Ising model on the simple cubic lattice, with J₁, J₃ and Y

The infinite simple cubic lattice consists of the integer points (x, y, z), with metric R² = x² + y² + z². Each site has a spin σ = ±1, and H = Σ J σᵢσⱼ + Σ Y σᵢσⱼσₖσₗ, counting each pair once, with couplings labelled by symmetry class. Y acts on every image of the rectangle (0,0,0), (1,1,0), (0,0,1), (1,1,1) (6 per site).

class | R² | example | pairs per site
1 | 1 | (0,0,0) to (1,0,0) | 3
3 | 3 | (0,0,0) to (1,1,1) | 4

Bound the ground-state energy per site, E₀, for (J₁, J₃, Y) = (3, −1, 1), (3, −3, 2), (2, 1, 1), (−6, 5, 3) and (−6, −1, 2).

With spatial averages C = ⟨σᵢσⱼ⟩ and U = ⟨σᵢσⱼσₖσₗ⟩, the energy per site is E = 3J₁C₁ + 4J₃C₃ + 6YU. An inequality that holds in every state of a small cluster can be averaged over all the cluster's symmetry images. That makes it a linear constraint on these moments in any configuration, periodic or not. Below, a, b, c, … are the values on a cluster's sites, in order, and brackets give the classes of their pairs. Each step adds a constraint that the last optimum violates, and minimizes E again. The steps were picked from a wider search, with the final certificate known.

For (3, −1, 1), E = 9C₁ − 4C₃ + 6U. Term by term, E ≥ −19 at the moments (C₁, C₃, U) = (−1, 1, −1).
On the tetrahedron a (1,1,0), b (0,0,1), c (0,0,0), d (1,0,0) [bc, cd, da in class 1; ab in 3], one of a = b, b ≠ c, c ≠ d, d ≠ a must fail. Their failure rates obey (1 − C₃)/2 + 3(1 + C₁)/2 ≥ 1, or L₁ = 2 + 3C₁ − C₃ ≥ 0. It was −2 at the last optimum; now linear programming gives E ≥ −13 at (−1/3, 1, −1).
On the rectangle a (0,0,0), b (1,1,0), c (0,0,1), d (1,1,1), add these lines, whose means follow the arrows:
  ac + bd → 2C₁
  abcd → U
Over 2⁴ states the least sum is −1, so L₂ = 1 + 2C₁ + U ≥ 0. It was −2/3; now E ≥ −10 at (0, 1, −1).
On the sites of L₂, add:
  −(ad + bc) → −2C₃
  abcd → U
Over 2⁴ states the least sum is −1, so L₃ = 1 − 2C₃ + U ≥ 0. It was −2; now E ≥ −13/2 at (−1/2, 1/2, 0).
On a (0,0,0), b (0,1,0), c (1,1,0), d (0,0,1), e (1,0,1), add:
  2(ab + ad) + bc + de → 6C₁
  −(be + cd) → −2C₃
  bd − ce → 0, in a further class 2, with R² = 2
  bcde → U
Over 2⁵ states the least sum is −3, so L₄ = 3 + 6C₁ − 2C₃ + U ≥ 0. It was −1; now E ≥ −19/3 at (−1/3, 1/3, −1/3).
On a (0,0,0), b (1,0,0), c (0,1,0), d (1,1,0), e (0,0,1), f (1,0,1), g (0,1,1), add:
  3(bd + bf + cd + cg + ef + eg) + 2(ab + ac + ae) → 24C₁
  −4(bg + cf + de) → −12C₃
  2(ad + af + ag) − (bc + be + ce + df + dg + fg) → 0, in class 2
  3(bcfg + bdeg + cdef) → 9U
Over 2⁷ states the least sum is −11, so L₅ = 11 + 24C₁ − 12C₃ + 9U ≥ 0. It was −4; now E ≥ −55/9 at (−1/9, 1/9, −7/9).
On the octahedron a (0,0,0), b (0,1,0), c (1,1,0), d (0,0,1), e (1,0,1), f (1,1,1), add:
  abef + acdf + bcde → 3U
Over 2⁶ states the least sum is −1, so L₆ = 1 + 3U ≥ 0. It was −4/3; now E ≥ −5 at (−1/3, 0, −1/3).
The certificate is E + 5 = (1/2)L₂ + (1/3)L₅ + (5/6)L₆, in which no term is negative. From above, a search of periodic cells suggests σ = −1 only where x + 2y − z ≡ 0, 1 mod 4 (4-site cell). Per cell 8 of 12 and 8 of 16 pairs are antiparallel, which matches the optimum, so E₀ = −5.
Relative to the ordering energy (a uniformly random configuration’s energy minus this one’s), 5, the gap went 280%, 160%, 100%, 30%, 27%, 22%, 0, and dropping one constraint reopens it to 6.7% (L₂), 27% (L₅) or 22% (L₆). For general couplings the multipliers are (3J₁ + 8J₃)/2 on L₂, −J₃/3 on L₅ and (12Y − 3J₁ − 2J₃)/6 on L₆. Varying J₃ alone, the proof holds for −9/8 ≤ J₃ ≤ 0.

For (3, −3, 2), E = 9C₁ − 12C₃ + 12U. With L₁ to L₆, E ≥ −19/2 at (−1/6, 1/3, −1/3).
On the cube a (0,0,0), b (1,0,0), c (0,1,0), d (1,1,0), e (0,0,1), f (1,0,1), g (0,1,1), k (1,1,1), add:
  −(ak + bg + cf + de) → −4C₃
  abgk + acfk + adek + bcfg + bdeg + cdef → 6U
Over 2⁸ states the least sum is −2, so L₇ = 1 − 2C₃ + 3U ≥ 0. It was −2/3; now E ≥ −63/8 at (−5/24, 1/2, 0).
On the sites of L₇, add:
  ab + ac + ae + bd + bf + cd + cg + dk + ef + eg + fk + gk → 12C₁
  −2(ak + bg + cf + de) → −8C₃
  abgk + acfk + adek + bcfg + bdeg + cdef → 6U
Over 2⁸ states the least sum is −6, so L₈ = 3 + 6C₁ − 4C₃ + 3U ≥ 0. It was −1/4; now E ≥ −15/2 at (−1/6, 1/2, 0).
The certificate is E + 15/2 = (3/4)L₃ + (9/4)L₇ + (3/2)L₈. Take σ = +1 only at (0,0,0), (1,0,0), (0,1,1), with periods (2,0,0), (0,2,0), (0,0,2) (8-site cell). Per cell 14 of 24 and 8 of 32 pairs are antiparallel, which matches the optimum, so E₀ = −15/2.
Relative to the ordering energy, 15/2, the gap went 27%, 5.0%, 0, and dropping one constraint reopens it to 6.7% (L₃), 20% (L₇) or 5.0% (L₈). As C₁ = −1/6 − (1/4)L₃ − (1/12)L₇ + (1/6)L₈, any configuration within ε of E₀ has −1/6 − (1/3)ε ≤ C₁ ≤ −1/6 + (1/9)ε.

For (2, 1, 1), E = 6C₁ + 4C₃ + 6U. With L₁ to L₈, E ≥ −8 at (−1/3, −1, −1/3).
On the sites of L₂, add:
  ad + bc → 2C₃
  abcd → U
Over 2⁴ states the least sum is −1, so L₉ = 1 + 2C₃ + U ≥ 0. It was −4/3; now E ≥ −16/3 at (−1/3, −1/3, −1/3).
On the sites of L₇, add:
  ak + bg + cf + de → 4C₃
  abgk + acfk + adek + bcfg + bdeg + cdef → 6U
Over 2⁸ states the least sum is −2, so L₁₀ = 1 + 2C₃ + 3U ≥ 0. It was −2/3; now E ≥ −5 at (−1/2, −1/2, 0).
The certificate is E + 5 = 3L₂ + (3/2)L₉ + (1/2)L₁₀. Take σ = +1 only at (0,0,0), (1,1,0), (1,0,1), with periods (2,0,0), (0,2,0), (0,0,2) (8-site cell). Per cell 18 of 24 and 24 of 32 pairs are antiparallel, which matches the optimum, so E₀ = −5.
Relative to the ordering energy, 5, the gap went 60%, 6.7%, 0, and dropping one constraint reopens it to 20% (L₂), 20% (L₉) or 6.7% (L₁₀). The simpler choice of σ = −1 only where x + y + z ≡ 0 mod 2 (2-site cell, rock-salt order) has moments (−1, −1, 1), so the certificate's nonzero term is L₁₀ = 2, and it lies (1/2)·2 = 1 above the lower bound.

For (−6, 5, 3), E = −18C₁ + 20C₃ + 18U. With L₁ to L₁₀, E ≥ −28 at (1, −1/2, 0).
On the tetrahedron a (1,1,0), b (1,0,0), c (0,0,0), d (0,0,1) [ab, bc, cd in 1; da in 3], one of a = b, b = c, c = d, d ≠ a must fail. Their failure rates obey 3(1 − C₁)/2 + (1 + C₃)/2 ≥ 1, or L₁₁ = 2 − 3C₁ + C₃ ≥ 0. It was −3/2; now E ≥ −19 at (1/2, −1/2, 0).
On the sites of L₄, add:
  −(bc + de) − 2(ab + ad) → −6C₁
  be + cd → 2C₃
  bd − ce → 0, in class 2
  bcde → U
Over 2⁵ states the least sum is −3, so L₁₂ = 3 − 6C₁ + 2C₃ + U ≥ 0. It was −1; now E ≥ −16 at (1/3, −1/2, 0).
On the sites of L₇, add:
  −(ab + ac + ae + bd + bf + cd + cg + dk + ef + eg + fk + gk) → −12C₁
  2(ak + bg + cf + de) → 8C₃
  abgk + acfk + adek + bcfg + bdeg + cdef → 6U
Over 2⁸ states the least sum is −6, so L₁₃ = 3 − 6C₁ + 4C₃ + 3U ≥ 0. It was −1; now E ≥ −13 at (1/6, −1/2, 0).
The certificate is E + 13 = (3/2)L₉ + (5/2)L₁₀ + 3L₁₃. Take σ = +1 only at (0,0,0), (0,1,0), (0,0,1), with periods (2,0,0), (0,2,0), (0,0,2) (8-site cell). Per cell 10 of 24 and 24 of 32 pairs are antiparallel, which matches the optimum, so E₀ = −13.
Relative to the ordering energy, 13, the gap went 115%, 46%, 23%, 0, and dropping one constraint reopens it to 7.7% (L₉), 13% (L₁₀) or 23% (L₁₃). For general couplings the multipliers are (3J₁ + 12J₃ − 12Y)/4 on L₉, (J₁ − 4J₃ + 12Y)/4 on L₁₀ and −J₁/2 on L₁₃. Varying Y alone, the proof holds for 13/6 ≤ Y ≤ 7/2. Below 13/6 the structure is beaten by σ = −1 only where z ≡ 0 mod 2 (2-site cell), with moments (1/3, −1, 1).

For (−6, −1, 2), E = −18C₁ − 4C₃ + 12U. With L₁ to L₁₃, E ≥ −14 at (2/3, 1/2, 0).
On the sites of L₂, add:
  −(ac + bd) → −2C₁
  abcd → U
Over 2⁴ states the least sum is −1, so L₁₄ = 1 − 2C₁ + U ≥ 0. It was −1/3; now E ≥ −11 at (1/2, 1/2, 0).
The certificate is E + 11 = (3/2)L₃ + (1/2)L₇ + 9L₁₄. Take σ = +1 only at (0,0,0), with periods (2,0,0), (0,2,0), (0,0,2) (8-site cell). Per cell 6 of 24 and 8 of 32 pairs are antiparallel, which matches the optimum, so E₀ = −11.
Relative to the ordering energy, 11, the gap went 27%, 0, and dropping one constraint reopens it to 9.1% (L₃), 3.0% (L₇) or 27% (L₁₄). The simpler choice of σ = +1 everywhere has moments (1, 1, 1), so the certificate's nonzero term is L₇ = 2, and it lies (1/2)·2 = 1 above the lower bound.

The searches whose results were kept took 2 s.